Raising a lower bound a few Pauli strings at a time: 6 electrons in 6 orbitals of diazomethane with its C–H4 and C–H5 bonds stretched to 2.00 Å

Diazomethane (CH₂N₂, SMILES C=[N+]=[N-], with its heavy atoms numbered from the left), with its C–H4 and C–H5 bonds stretched from 1.07 to 2.00 Å. Bond lengths in Å: C–N2 1.25; N2–N3 1.13. We keep 6 electrons in 6 delocalized RHF/cc-pVDZ orbitals, named by their main parts, and freeze the other 16. Filled in the mean field: 1 = σ(H4–C–H5), 2 = π(C–N2), 3 = σ′(H4–C–H5). Empty: 4 = σ*(C–H4) + σ*(C–H5), 5 = σ*(C–H4) − σ*(C–H5), 6 = π*(C–N2–N3).

We keep only the states in which each of the orbital pairs (1, 5), (2, 6) and (3, 4) holds one up and one down electron. Each electron is then a qubit, which is 0 in the first orbital of its pair and 1 in the second. Qubits 1, 2 and 3 are the pairs' up electrons, and 4, 5 and 6 their down electrons. Leaving out states can only raise the energy, so a lower bound for these qubits is not one for the whole active space. In Pauli strings, with rounded coefficients in millihartree and without its constant or any very small terms, H is defined as the average of this sum and its image under the exchange of qubits 1 ↔ 4, 2 ↔ 5 and 3 ↔ 6:
−456 Z1 − 60 X2 − 454 Z2 − 145 Z3 + 4 Z1X2 − 88 X1X3 − 2 Y1Y3 − 2 Z1Z3 + 54 X1X4 + 21 Z1Z4 + 26 Z1X5 + 78 X1X6 − 7 Z1Z6 − 7 X2Z3 − 2 Z2Z3 + 126 X2X5 + 51 X2Z5 + 19 Z2Z5 − 14 X2Z6 + 112 X3X6 + 7 Z3Z6

E₀ is the lowest eigenvalue of this H. Its energy is linear in the moments, the expectation values of Pauli strings. As H is real, we can take the state to be real, so that strings with an odd number of Y's have moment zero. We also average the state over the exchange, so that a string and its image have the same moment. Minimizing ⟨H⟩ over all values of the moments that meet a chosen set of necessary conditions is a semidefinite program, and gives a lower bound (the moment or sum-of-squares hierarchy, or bootstrap).

The conditions that we impose are:
- Box bounds: every moment is within ±1.
- The square O†O has ⟨O†O⟩ ≥ 0 for every real combination O of the operators in a chosen basis, so that their moment matrix ⟨A†B⟩ is positive semidefinite. The basis can hold 1 and any string on one or two qubits, times i if it has an odd number of Y's. Products follow from X² = Y² = Z² = 1, XY = iZ, YZ = iX and ZX = iY. A moment enters the program when it first appears in H or in a condition, so a larger basis can bring new unknowns. So we test a candidate on the known part of its matrix, leaving out the operators whose products with it are new moments.

This H is small enough to diagonalize, so we do that first. To make a trial state, we take the main kets of the exact lowest state, and optimize and round their amplitudes. This trial state, which we don't normalize, gives an upper bound. Its kets give the qubits in order, with Z = 1 on 0 and Z = −1 on 1.
ψ = 50|000000⟩ − 18|001001⟩ + 7|101000⟩ − 7|001100⟩ − 7|010010⟩ − 7|100001⟩ + 7|000101⟩ − 4|100100⟩ + 2|101101⟩ + 2|011011⟩ − |111010⟩ + |011110⟩ + |110011⟩ − |010111⟩
Its energy is U ≈ −1102.459, and its correlation energy, counted from its first ket, is 83. By the gap we mean U minus the lower bound, and by a gain or loss a rise or fall of the lower bound. We also use E₀ to judge our progress and decide when to stop.

We start with these operators in the basis:
Basis: 1
The bound is then −1735.

At each step we look for single operators or small groups that would rule out the current minimizer, and shortlist them, mainly by cheap estimates that use ψ. We try each candidate by solving again, and keep the one that raises the bound most per operator. Those that we show or work through are picked afterwards: the winner, and a sample that favours large gains and violations. Choices are made before rounding, and ties or very near ties are broken arbitrarily. Gains, losses and computed bounds follow from the rounded gaps, so a very small gain or loss shows as zero. Moments, matrix entries, weights and other diagnostics are each rounded from unrounded values, so they can disagree in the last digits, or show as zero when small. Numbers are computed in floating point unless they are called proved. Proved bounds are rounded outwards, and the windows between them come from the printed numbers, as do percentages. By the minimizer we mean the optimal moments, taken near their analytic centre if they aren't unique.

The dual solution is a certificate: it writes ⟨H⟩ as the bound plus nonnegative terms, such as weighted squares. A term's slack is its value in ψ, so the slacks add up to the gap and show where the bound, or ψ, falls short. In a tight certificate, an operator's square can therefore have a large weight only if the operator nearly annihilates ψ. A certificate's split into squares isn't unique, so squares that we quote in different places can come from different splits.

Step 1. The gap is 633. We try 13 candidates, and show 10.
(a) The minimizer has ⟨X2⟩ = 1 (0.00 in ψ; coefficient −60 in ⟨H⟩, counting every term with this moment), ⟨X2Z5⟩ = −1 (0.00 in ψ; coefficient 51 in ⟨H⟩), ⟨X2X5⟩ = −1 (−0.27 in ψ; coefficient 126 in ⟨H⟩) and ⟨Z2⟩ = 1. For O = X2 + 0.8 X5 − 0.8 X2Z5 − 1,
⟨O†O⟩ = 3.28 + 1.6⟨X2X5⟩ − 1.6⟨Z2⟩ − 3.6⟨X2⟩ + 1.6⟨X2Z5⟩ = 3.28 − 1.60 − 1.60 − 3.60 − 1.60 = −5.12, against 1.3 in ψ.
Adding X2, X5 and X2Z5 would constrain ⟨X2X5⟩, ⟨X2⟩, ⟨X2Z5⟩ and ⟨Z2⟩, whose box-bound terms have slack 92 + 60 + 51 + 17 = 220. They gain 214, though none of them helps alone.
(b) For O = X5 + 0.7 X2 + 0.7 Z2,
⟨O†O⟩ = 1.98 + 1.4⟨X2X5⟩ + 1.4⟨X2Z5⟩ = 1.98 − 1.40 − 1.40 = −0.82, against 1.6 in ψ.
Adding X2, Z2 and X5 would constrain ⟨X2X5⟩, ⟨X2⟩, ⟨X2Z5⟩ and ⟨Z2⟩, whose box-bound terms have slack 92 + 60 + 51 + 17 = 220. They gain 111, though none of them helps alone.
Gains from other candidates: Z1, X2 and X5 → 89; X2, iY2 and X2X5 → 111; X2, Z4 and X5 → 89; X2, Z5 and X2X5 → 214; X2, Z1X2 and X2X5 → 89; X2, X2X5 and X2Z5 → 111; X2, X2X5 and iY2X5 → 214; X2Z5, X2Z6 and Z5Z6 → 4.
We keep X2, X5 and X2Z5. To see why X2 and X2Z5 go together, note that X2|000000⟩ = X2Z5|000000⟩. So this ket of ψ is annihilated by X2 − X2Z5. Its square averages to 0.074 in ψ, against 1.0 for X2 alone. The new certificate has X2 in the square of X2Z5 − 0.97 X2 − 0.28 X5 + 0.11, with weight 233, and its cross terms with X2 supply all of the coefficient 126 of ⟨X2X5⟩ in ⟨H⟩.

In tables, O combines the new operators, and perhaps some already in the basis, so that its square has a negative average at the minimizer.

Step 2. The gap is 419. We try 29 candidates, and show 10.
The off-diagonal moments that lower the minimizer's energy most, relative to ψ, are ⟨X1X3⟩ = 1 (0.34 in ψ; coefficient −88 in ⟨H⟩), ⟨X1X6⟩ = −1 (−0.34 in ψ; coefficient 78 in ⟨H⟩), ⟨X1X4⟩ = −1 (−0.22 in ψ; coefficient 54 in ⟨H⟩) and ⟨X2Z5⟩ = −0.82 (0.00 in ψ; coefficient 51 in ⟨H⟩).
The minimizer has ⟨X2Z6⟩ = 1 (0.00 in ψ; coefficient −14 in ⟨H⟩), ⟨X2⟩ = −0.57 (0.00 in ψ; coefficient −60 in ⟨H⟩) and ⟨Z3⟩ = 1. For O = Z6 − 0.9 X2 − 0.9,
⟨O†O⟩ = 2.62 − 1.8⟨X2Z6⟩ − 1.8⟨Z3⟩ + 1.62⟨X2⟩ = 2.62 − 1.80 − 1.80 − 0.92 = −1.90, against 1.3 in ψ.
Adding Z6 would bring in the new moment ⟨Z2Z3X5⟩, and constrain ⟨Z3⟩, ⟨X2Z6⟩ and ⟨X2Z3⟩, whose box-bound terms have slack 40 + 14 + 7 = 61. It gains 16.
Other candidates:
add | O | ⟨O†O⟩ | in ψ | gain
Z1 | Z1 + 0.8 X2 + 0.8 X5 | −1.4 | 1.9 | 13
Z1, Z4, X1X4 | Z1 + Z4 − 0.5 X1X4 − 1.2 | −4.3 | 0.74 | 105
iY2 | X2 + iY2 − X2Z5 | −2.8 | 1.1 | 40
Z3 | Z3 − 0.9 X2 − 0.9 | −1.9 | 1.3 | 16
Z1X5 | Z1X5 + 0.8 X2Z5 + 1.3 | −1.0 | 3.3 | 11
X1X6, iY1X6 | X1X6 + 0.7 iY1X6 + 0.7 | −0.82 | 0.21 | 72
X2Z4 | X2Z4 − 0.6 X2 + 0.6 | −0.27 | 0.61 | 11
X2X5 | X2 + X5 + X2X5 + 1 | −2.0 | 2.9 | 3
iX2Y5 | X2Z5 − 0.9 X2 + 0.9 iX2Y5 − 0.8 X5 | −1.1 | 1.1 | 3
We keep iY2. Note that iY2|000000⟩ = −X2|000000⟩. So this ket of ψ is annihilated by iY2 + X2. Its square averages to 0.074 in ψ, against 1.0 for iY2 alone. The new certificate has iY2 in the square of X2 + 0.68 iY2 + 0.29 X5 − 0.28 X2Z5 + …, with weight 49.

Step 3. The gap is 379. We try 29 candidates, and show 14.
Terms with most slack, taking at most one from each block: 88(1 − ⟨X1X3⟩) has 58; 78(1 + ⟨X1X6⟩) has 51.
(a) The minimizer has ⟨Z1X5⟩ = −1 (0.00 in ψ; coefficient 26 in ⟨H⟩), ⟨Z1⟩ = 1 and ⟨X2⟩ = −0.11. For O = X2Z4 − 0.7 X2 + 0.7,
⟨O†O⟩ = 1.98 − 1.4⟨Z1⟩ + 1.4⟨Z1X5⟩ − 0.98⟨X2⟩ = 1.98 − 1.40 − 1.40 + 0.11 = −0.71, against 0.69 in ψ.
Adding X2Z4 would bring in the new moments ⟨Z1Z2⟩, ⟨Z1Z5⟩ and ⟨Z1X2X5⟩, and constrain ⟨Z1⟩ and ⟨Z1X5⟩, whose box-bound terms have slack 35 + 26 = 61. It gains 22.
(b) The minimizer has ⟨Z1Z4⟩ = −1 (0.87 in ψ) and ⟨Z1X2⟩ = −1 (0.00 in ψ; coefficient 4 in ⟨H⟩). For O = Z1X5 + Z4X5 + 1,
⟨O†O⟩ = 3 + 2⟨Z1Z4⟩ + 2⟨Z1X5⟩ + 2⟨Z1X2⟩ = 3.00 − 2.00 − 2.00 − 2.00 = −3.00, against 4.7 in ψ.
Adding Z1X5 and Z4X5 would bring in the new moment ⟨Z1X2X5⟩, and constrain ⟨Z1Z4⟩, ⟨Z1⟩, ⟨Z1X5⟩ and ⟨Z1X2⟩, whose box-bound terms have slack 39 + 35 + 26 + 4 = 104. They gain 68, and separately they gain 23 and 4.
Gains from other candidates: Z3 and Z6 → 35; Z5 → 4; Z6 → 21; Z1X2 → 4; Z1X5 → 23; Z1Z5 → 3; X1X6 and iX1Y6 → 58; X2Z3 → 8; Z2Z3 → 8; Z2Z4 → 18; Z3X5 → 14; Z4X5 → 4.
We keep Z1X5 and Z4X5. Note that Z1X5|000000⟩ = X5|000000⟩. So this ket of ψ is annihilated by Z1X5 − X5. Its square averages to 0.15 in ψ, against 1.0 for Z1X5 alone. The new certificate has Z1X5 in the square of X5 − 0.74 Z1X5 − 0.37 X2Z5 − 0.12 + …, with weight 141, and its cross terms with Z1X5 supply all of the coefficient 26 of ⟨Z1X5⟩ in ⟨H⟩.

Step 4. The gap is 311. We try 31 candidates, and show 12.
(a) The minimizer has ⟨X2Z3⟩ = 1 (0.00 in ψ; coefficient −7 in ⟨H⟩), ⟨X2Z6⟩ = 1 (0.00 in ψ; coefficient −14 in ⟨H⟩), ⟨X2⟩ = −0.14, ⟨Z3⟩ = 1 and ⟨X2X5⟩ = −0.28. For O = Z3 − 0.7 X2 − 0.7 X5 − 0.6,
⟨O†O⟩ = 2.34 − 1.4⟨X2Z3⟩ − 1.4⟨X2Z6⟩ − 1.2⟨Z3⟩ + 0.98⟨X2X5⟩ + 1.68⟨X2⟩ = 2.34 − 1.40 − 1.40 − 1.20 − 0.27 − 0.24 = −2.17, against 1.2 in ψ.
Adding Z3 would bring in the new moments ⟨Z1X2Z6⟩, ⟨Z1Z3X5⟩ and ⟨X2Z3Z5⟩, and constrain ⟨Z3⟩, ⟨X2Z6⟩ and ⟨X2Z3⟩, whose box-bound terms have slack 40 + 14 + 7 = 61. It gains 24.
(b) The minimizer has ⟨X1X3⟩ = 1 (0.34 in ψ; coefficient −88 in ⟨H⟩) and ⟨Z1⟩ = 1. For O = X4X6 + 0.7 iY4X6 − 0.7,
⟨O†O⟩ = 1.98 − 1.4⟨Z1⟩ − 1.4⟨X1X3⟩ = 1.98 − 1.40 − 1.40 = −0.82, against 0.21 in ψ.
Adding X4X6 and iY4X6 would bring in 5 new moments, and constrain ⟨X1X3⟩ and ⟨Z1⟩, whose box-bound terms have slack 58 + 7 = 65. They gain 78, and separately they gain 1 and 0.
Gains from other candidates: Z3 and Z6 → 38; Z6 → 24; X1X3 and iX1Y3 → 64; X1X3, Y1Y3 and Z1Z3 → 17; Z2Z3 → 8; Z2Z5 → 7; Z2Z6 → 10; Z3Z4 → 7; X3X6 and iY3X6 → 74; Z4Z6 → 2.
We keep X4X6 and iY4X6. Note that X4X6|000000⟩ = −iY4X6|000000⟩. So this ket of ψ is annihilated by X4X6 + iY4X6. Its square averages to 0.15 in ψ, against 1.0 for X4X6 alone. The new certificate has X4X6 in the square of X4X6 + 0.97 iY4X6 + 0.08 Z4X5 − 0.24 + …, with weight 186, and its cross terms with X4X6 supply all of the coefficient −88 of ⟨X1X3⟩ in ⟨H⟩.

Step 5. The gap is 233.3. We try 29 candidates, and show 8.
(a) The minimizer has ⟨X1X6⟩ = −1 (−0.34 in ψ; coefficient 78 in ⟨H⟩) and ⟨Z1⟩ = 0.97. For O = X4X6 + 0.7 X3X6 + 0.7 iY4X6,
⟨O†O⟩ = 1.98 + 1.4⟨X1X6⟩ − 1.4⟨Z1⟩ = 1.98 − 1.40 − 1.36 = −0.78, against 0.21 in ψ.
Adding X3X6 would bring in 4 new moments, and constrain ⟨X1X6⟩ and ⟨X3X6⟩, whose box-bound terms have slack 51 + 38 = 89. It gains 52.5.
(b) The minimizer has ⟨X2Z5⟩ = −0.33 (0.00 in ψ; coefficient 51 in ⟨H⟩), ⟨X2⟩ = −0.12 and ⟨Z2⟩ = 0.94. For O = X2 + Z5 − X2Z5 − 1,
⟨O†O⟩ = 4 + 4⟨X2Z5⟩ − 4⟨Z2⟩ − 4⟨X2⟩ = 4.00 − 1.32 − 3.76 + 0.48 = −0.60, against 0.15 in ψ.
Adding Z5 would bring in the new moment ⟨X1Z2X3⟩. It gains 6.9.
Gains from other candidates: Z3 and Z6 → 42.3; Z4 and iX3Y4 → 53.9; Z6 → 28.5; X1X4 and iY1X4 → 91.7; X1X6 → 39.4; Z3X5 → 15.4.
We keep X3X6. The new certificate has X3X6 in the square of X3X6 + 0.54 X4X6 + 0.49 iY4X6 + 0.78, with weight 72, and its cross terms with X3X6 supply all of the coefficient 78 of ⟨X1X6⟩ in ⟨H⟩.

Step 6. The gap is 180.8. We try 29 candidates, and show 11.
Terms with most slack: the square of X3X6 + 0.26 X2Z5 − 0.18 X5 + 1.09 + … with weight 60 has 46; 54(1 + ⟨X1X4⟩) has 42.
(a) The minimizer has ⟨X2Z3⟩ = 1 (0.00 in ψ; coefficient −7 in ⟨H⟩), ⟨X2Z6⟩ = 1 (0.00 in ψ; coefficient −14 in ⟨H⟩), ⟨X2⟩ = −0.07, ⟨Z3⟩ = 1 and ⟨X2X5⟩ = −0.28. For O = Z6 − 0.6 X2 − 0.6 X5 − 0.6,
⟨O†O⟩ = 2.08 − 1.2⟨X2Z6⟩ − 1.2⟨X2Z3⟩ − 1.2⟨Z3⟩ + 0.72⟨X2X5⟩ + 1.44⟨X2⟩ = 2.08 − 1.20 − 1.20 − 1.20 − 0.20 − 0.10 = −1.82, against 1.0 in ψ.
Adding Z6 would bring in the new moments ⟨Z1X2Z3⟩, ⟨Z1X5Z6⟩ and ⟨Z2Z3X5⟩, and constrain ⟨Z3⟩, ⟨X2Z6⟩, ⟨X2Z3⟩ and ⟨Y1Y3⟩, whose box-bound terms have slack 40 + 14 + 7 + 2 = 63. It gains 103.8.
(b) For O = Z3 − 0.8 X2 − 0.8 X5,
⟨O†O⟩ = 2.28 − 1.6⟨X2Z3⟩ − 1.6⟨X2Z6⟩ + 1.28⟨X2X5⟩ = 2.28 − 1.60 − 1.60 − 0.36 = −1.28, against 1.9 in ψ.
Adding Z3 would bring in 4 new moments, and constrain ⟨Z3⟩, ⟨X2Z6⟩ and ⟨X2Z3⟩, whose box-bound terms have slack 40 + 14 + 7 = 61. It gains 99.6.
Gains from other candidates: Z2 → 1.2; Z2 and iY2Z6 → 15.1; Z2 and Z2Z6 → 64.7; Z3 and Z6 → 117.7; Z1Z3 → 2.6; Z3Z4 → 6.9; iX3Y6 → 80.0; iY3X6 → 81.0; Z5Z6 → 14.8.
We keep Z6. Note that Z6|000000⟩ = |000000⟩. So this ket of ψ is annihilated by Z6 − 1. Its square averages to 0.56 in ψ, against 1.0 for Z6 alone. The new certificate has Z6 in the square of Z6 − 0.87 X3X6 − 0.13 X2 − 1.38 + …, with weight 53, and its cross terms with Z6 supply all of the coefficient −14 of ⟨X2Z6⟩ in ⟨H⟩.

Step 7. The gap is 77.0. We try 29 candidates, and show 11.
(a) The minimizer has ⟨X1X4⟩ = −1 (−0.22 in ψ; coefficient 54 in ⟨H⟩) and ⟨Z1⟩ = 0.92. For O = X4X6 + 0.7 X1X6 + 0.7 iY4X6,
⟨O†O⟩ = 1.98 + 1.4⟨X1X4⟩ − 1.4⟨Z1⟩ = 1.98 − 1.40 − 1.29 = −0.71, against 0.38 in ψ.
Adding X1X6 would bring in 4 new moments, and constrain ⟨X1X4⟩, whose box-bound term has slack 42. It gains 42.6.
(b) The minimizer has ⟨Z3Z6⟩ = −1 (0.87 in ψ), ⟨Z1Z3⟩ = 1 and ⟨Z1Z6⟩ = 1. For O = Z3Z4 − Z3Z6 + Z4Z6 − 1,
⟨O†O⟩ = 4 − 4⟨Z1Z3⟩ + 4⟨Z3Z6⟩ − 4⟨Z1Z6⟩ = 4.00 − 4.00 − 4.00 − 4.00 = −8.00, against 1.8 in ψ.
Adding Z3Z4, Z3Z6 and Z4Z6 would bring in 14 new moments, and constrain ⟨Z3Z6⟩, ⟨Z1Z6⟩ and ⟨Z1Z3⟩, whose box-bound terms have slack 13 + 2 + 1 = 16. They gain 15.5, and separately they gain 3.3, 7.2 and 0.9.
Gains from other candidates: Z3 → 13.9; Z5 → 7.7; X1X4 → 4.2; Z1Z4 → 0.3; iZ1Y5 → 2.8; Z2Z3 → 0.6; Z3X5 → 1.5; X5Z6 → 2.9; Z5Z6 → 4.1.
We keep X1X6. The new certificate has X1X6 in the square of X4X6 + 0.93 iY4X6 + 0.5 X3X6 + 0.22 X1X6 + …, with weight 125, and its cross terms with X1X6 supply all of the coefficient 54 of ⟨X1X4⟩ in ⟨H⟩.

Step 8. The gap is 34.4. We try 29 candidates, and show 8.
Off the diagonal, the energy is lowered most by ⟨Z1X5⟩ = −0.37 (0.00 in ψ; coefficient 26 in ⟨H⟩), ⟨X2Z5⟩ = −0.14 (0.00 in ψ; coefficient 51 in ⟨H⟩), ⟨X1X3⟩ = 0.41 (0.34 in ψ; coefficient −88 in ⟨H⟩) and ⟨X3X6⟩ = −0.72 (−0.66 in ψ; coefficient 112 in ⟨H⟩).
add | O | ⟨O†O⟩ | in ψ | gain
Z3 | Z3 + Z6 − 0.9 | −1.6 | 2.0 | 13.4
Z3, Z4 | Z3 − Z4 + Z6 | −3.0 | 1.9 | 20.4
Z1Z3 | Z1Z3 − 0.7 X3X6 − 1.2 | −0.68 | 0.11 | 1.1
iZ1Y5 | Z1X5 + iZ1Y5 + 0.3 X2Z5 + 0.4 | −0.14 | 0.17 | 3.6
Z1Z6 | Z1Z6 − 0.9 Z1X5 + 0.8 X5 − 1 | −1.2 | 0.70 | 4.4
Z2Z3 | Z2Z3 − 0.7 X3X6 − 1.2 | −0.68 | 0.16 | 0.7
Z3X5, X5Z6 | Z1X5 − Z3X5 − X5Z6 | −3.0 | 1.9 | 10.3
iY3X6 | X3X6 + 0.8 Z1X5 − 0.7 X5 + 0.7 iY3X6 + 0.9 | −0.12 | 0.20 | 0.7
We keep Z3.

If a square averages to −v at the minimizer, forcing it up to zero should raise the bound by about kv²/2, where k is its stiffness. A new operator often gains more than that, since it allows other squares too. One extra solve gives the stiffness of every square: 1/k = gᵀ(∇²Φ)⁻¹g, where g is the gradient of that average with respect to the independent moments, and Φ = −μ Σ log det is the interior-point solver's barrier, summed over the blocks and scalar inequalities, at the central path's point with μ = gap/200. These estimates can be a poor guide, so we leave them out at steps where box bounds account for much of the gap, and out of a step's table, or its set of worked examples, if that has an estimate far above the gap.

Step 9. The gap is 21.01. We try 29 candidates, and show 7.
(a) The minimizer has ⟨Z1Z6⟩ = 1 (0.71 in ψ), ⟨Z1X5⟩ = −0.39 (0.00 in ψ; coefficient 26 in ⟨H⟩) and ⟨X2Z3⟩ = 0.06. For O = Z1 − 0.9 Z6 + 0.4 X5,
⟨O†O⟩ = 1.97 − 1.8⟨Z1Z6⟩ + 0.8⟨Z1X5⟩ − 0.72⟨X2Z3⟩ = 1.970 − 1.800 − 0.312 − 0.043 = −0.185, against 0.69 in ψ.
Adding Z1 would bring in 4 new moments, and give the enlarged matrix the lowest eigenvalue −0.51, whose eigenvector's square has stiffness 75, which suggests a gain of 10. It gains 5.38.
(b) The minimizer has ⟨Z1⟩ = 0.88, ⟨X2⟩ = −0.03 and ⟨Z2Z5⟩ = 0.97. For O = Z1X5 − Z2Z5 − 0.7 X5 + 1.2,
⟨O†O⟩ = 3.93 − 1.4⟨Z1⟩ + 2.4⟨Z1X5⟩ − 2.4⟨Z2Z5⟩ − 1.68⟨X2⟩ = 3.93 − 1.23 − 0.94 − 2.33 + 0.05 = −0.52, against 0.24 in ψ.
Adding Z2Z5 would bring in 4 new moments, and give eigenvalue −0.15 and stiffness 320, so we expect 3.6. It gains 9.25.
Gains from other candidates: iX1Y3 → 0.91; Z1Z3 → 2.42; Z1Z6 → 4.72; Z3X5 → 1.67; iX4Y6 → 1.47.
We keep Z2Z5. The new certificate has Z2Z5 in the square of Z2Z5 + 0.91 X2 + 0.48 iY2 − 0.99 + …, with weight 29, and its cross terms with Z2Z5 supply 28 of the coefficient 51 of ⟨X2Z5⟩ in ⟨H⟩.

Step 10. The gap is 11.76. We try 29 candidates, and show 6.
Terms with most slack: the square of X5 − 0.62 Z1X5 − 0.47 Z4X5 + 0.42 Z2Z5 + … with weight 39 has 4.1; 7.0(1 − ⟨Z1Z6⟩) has 2.0.
Off the diagonal, the energy is lowered most by ⟨X1X3⟩ = 0.40 (0.34 in ψ; coefficient −88 in ⟨H⟩), ⟨X3X6⟩ = −0.71 (−0.66 in ψ; coefficient 112 in ⟨H⟩) and ⟨X1X6⟩ = −0.41 (−0.34 in ψ; coefficient 78 in ⟨H⟩).
add | O | ⟨O†O⟩ | in ψ | gain
Z4 | Z4 − 0.6 Z3 − 0.4 iY4X6 − 0.4 | −0.23 | 0.16 | 3.41
Z1Z3 | Z1Z3 − 0.7 X3X6 − 1.2 | −0.66 | 0.11 | 0.91
Z1Z6 | Z1Z6 − 0.7 X3X6 − 1.2 | −0.66 | 0.11 | 2.44
X3X4, Y3Y4 | X3X4 + 0.8 Y3Y4 + 0.6 X4X6 | −0.45 | 0.067 | 2.54
iY3X4 | Z3 − 0.9 Z6 + 0.4 X1X6 + 0.4 iY3X4 | −0.11 | 0.16 | 1.19
Z3X5 | Z3X5 − 0.6 Z1X5 − 0.6 Z4X5 | −0.26 | 0.64 | 2.13
We keep Z4.

Step 11. The gap is 8.35. We try 30 candidates, and show 7.
Terms with most slack: the square of X5 − 0.53 Z4X5 − 0.53 Z1X5 + 0.2 X2 + … with weight 38 has 3.6.
Off the diagonal, the energy is lowered most by ⟨X1X4⟩ = −0.30 (−0.22 in ψ; coefficient 54 in ⟨H⟩), ⟨X1X3⟩ = 0.39 (0.34 in ψ; coefficient −88 in ⟨H⟩) and ⟨X1X6⟩ = −0.39 (−0.34 in ψ; coefficient 78 in ⟨H⟩).
add | lowest eigenvector of the enlarged matrix | eigenvalue −v | eigenvector's square in ψ | k | kv²/2 | gain
Z1 | 0.5 Z1 + 0.5 Z4 − 0.5 Z3 + 0.3 X3X6 + … | −0.12 | 0.027 | 670 | 4.8 | 4.04
X2Z3, iY2Z3 | 0.5 iY2 + 0.5 X2Z3 + 0.5 X2 + 0.5 iY2Z3 + … | −0.26 | 0.066 | 81 | 2.7 | 0.64
iY2Z3 | 0.8 X2 + 0.5 iY2Z3 − 0.3 X2Z5 + 0.2 iY2 + … | −0.14 | 0.10 | 140 | 1.4 | 0.64
Z2Z6 | 0.7 Z2Z5 − 0.6 Z2Z6 + 0.3 X3X6 + 0.1 Z6 + … | −0.27 | 0.043 | 62 | 2.3 | 0.64
Z3Z5 | 0.7 Z2Z5 − 0.6 Z3Z5 + 0.4 X3X6 + 0.1 Z3 + … | −0.25 | 0.054 | 61 | 1.9 | 0.57
Y3Y6 | 0.6 X3X6 + 0.5 Y3Y6 − 0.4 Z3 + 0.4 Z6 + … | −0.088 | 0.020 | 1500 | 5.8 | 1.58
Y4Y6 | 0.6 Z4 + 0.4 X4X6 − 0.4 Z6 + 0.3 Y4Y6 + … | −0.052 | 0.034 | 2300 | 3.1 | 1.32
We keep Z1.

Step 12. The gap is 4.31. We try 29 candidates, and show 8.
Terms with most slack: the square of X4X6 + 0.74 iY4X6 + 0.46 Z4 − 0.58 + … with weight 96 has 1.9; 2.0(1 − ⟨Z2Z3⟩) has 0.6.
Off the diagonal, the energy is lowered most by ⟨X1X4⟩ = −0.26 (−0.22 in ψ; coefficient 54 in ⟨H⟩), ⟨X2Z5⟩ = −0.04 (0.00 in ψ; coefficient 51 in ⟨H⟩), ⟨X3X6⟩ = −0.673 (−0.660 in ψ; coefficient 112 in ⟨H⟩) and ⟨X1X6⟩ = −0.353 (−0.340 in ψ; coefficient 78 in ⟨H⟩).
add | eigenvector | −v | in ψ | k | kv²/2 | gain
iX1Y3 | 0.6 Z6 + 0.4 Z4 − 0.4 Z3 + 0.2 iX1Y3 + … | −0.024 | 0.014 | 710 | 0.20 | 0.53
X1X4 | 0.5 X4X6 + 0.4 iY4X6 − 0.2 X1X4 − 0.6 + … | −0.030 | 0.028 | 2400 | 1.1 | 1.41
X1X4, iX1Y4 | 0.5 X1X4 − 0.5 X4X6 + 0.5 iX1Y4 − 0.5 iY4X6 + … | −0.13 | 0.009 | 290 | 2.5 | 1.90
iY1X6 | 0.6 X1X6 + 0.5 Z4 + 0.5 iY1X6 + 0.2 X4X6 + … | −0.093 | 0.013 | 180 | 0.78 | 1.59
iY2Z3 | 0.8 X2 + 0.5 iY2Z3 − 0.3 X2Z5 + 0.2 iY2 + … | −0.14 | 0.10 | 240 | 2.4 | 0.63
Z2Z6 | 0.7 Z2Z5 − 0.6 Z2Z6 + 0.3 X3X6 + 0.1 Z6 + … | −0.26 | 0.043 | 84 | 2.8 | 0.61
Z3Z5 | 0.7 Z2Z5 − 0.6 Z3Z5 + 0.4 X3X6 + 0.1 Z3 + … | −0.24 | 0.054 | 84 | 2.4 | 0.56
Y3Y6 | 0.6 X3X6 + 0.5 Y3Y6 − 0.4 Z3 + 0.3 Z6 + … | −0.035 | 0.0070 | 1100 | 0.67 | 0.59
We keep iY1X6.

Steps 13 to 15, showing only what we keep:
step | gap | add | O | ⟨O†O⟩ | in ψ | gain
13 | 2.718 | Z2Z6 | Z2Z5 − 0.8 Z2Z6 + 0.6 X3X6 | −0.45 | 0.10 | 0.622
14 | 2.096 | iY3X6 | X3X6 + 0.8 iY3X6 + 0.7 Z4 − 0.4 iY4X6 + 0.1 iY1X6 | −0.026 | 0.019 | 0.538
15 | 1.558 | iX1Y4 | (no short one found with round coefficients and a sizeable violation) | – | – | 0.549

With 19 operators added, the bound is −1103.468 and the gap is 1.009. We stop here, because little is left to gain in this way.

Putting every allowed operator into the basis would leave a gap of 0.764.

A cheaper search takes the candidate with the highest score per operator at each step, without trying the others. Let −v be the lowest eigenvalue that the candidate's block would have at the minimizer, and s the average in ψ of that eigenvector's square. From the same start, each score picks up to 13 operators, and stops sooner if it finds no candidate that fits. These are its picks, and the gap after each:
By the violation v: Z1, X2 and X5 → 544; Z3 and Z6 → 511; Z4 → 469; iX1Y3 → 404; Z2 → 352; Z5 → 314; iY1X6 → 243.1; iY1X3 → 178.8; iX2Y5 → 74.7; iY1X4 → 29.47.
By the relative violation v/(v + s): Z3 and iY3X6 → 559; Z1 → 558; Z4 → 515; iY4X6 → 436; iX3Y4 → 375; iY3X4 → 373; Z2 → 373; Z5 → 335; X2X5 → 226.0; iX4Y6 → 223.7; Z6 → 208.8; iX3Y6 → 208.4.
By their product v²/(v + s): X2Z5, X2Z6 and Z5Z6 → 629; X2 → 531; Z1X2, X2Z4 and X2X5 → 359; iY2 → 322; X2Z3 → 313; X4X6, Y4Y6 and Z4Z6 → 249.0; X3X6 → 190.0.
The search above left 11.76 after 13 operators.

The sum-of-squares certificate for the conditions that we chose, rounded to rational numbers and verified in exact arithmetic, proves E₀ ≥ −1103.469. These are some of its main squares:
weight | operator | slack
235 | X2 + 0.87 iY2 + 0.27 X5 + 0.11 Z2Z5 + … | 0.57
122 | X4X6 + 0.91 iY4X6 + 0.46 X3X6 + 0.2 X1X6 + … | 0.12
85 | X1X6 + 0.96 iY1X6 − 0.71 X3X6 − 0.4 + … | 0.08
49 | iY3X6 + 0.69 Z3 + 0.6 X3X6 − 0.27 + … | 0.08
14 | Z4 + 0.75 Z1 − 0.56 Z3 − 1.05 + … | 0.04
5.3 | iY2 + 0.99 X2Z5 + 0.45 Z2Z5 − 0.21 + … | 0.06

With the trial state, we have proved −1103.469 ≤ E₀ ≤ −1102.458, a window of 1.011, or 1.2% of ψ's correlation energy. Our earlier diagonalization gave E₀ ≈ −1103.223, so the lower bound is off by 0.246 and the upper by 0.765.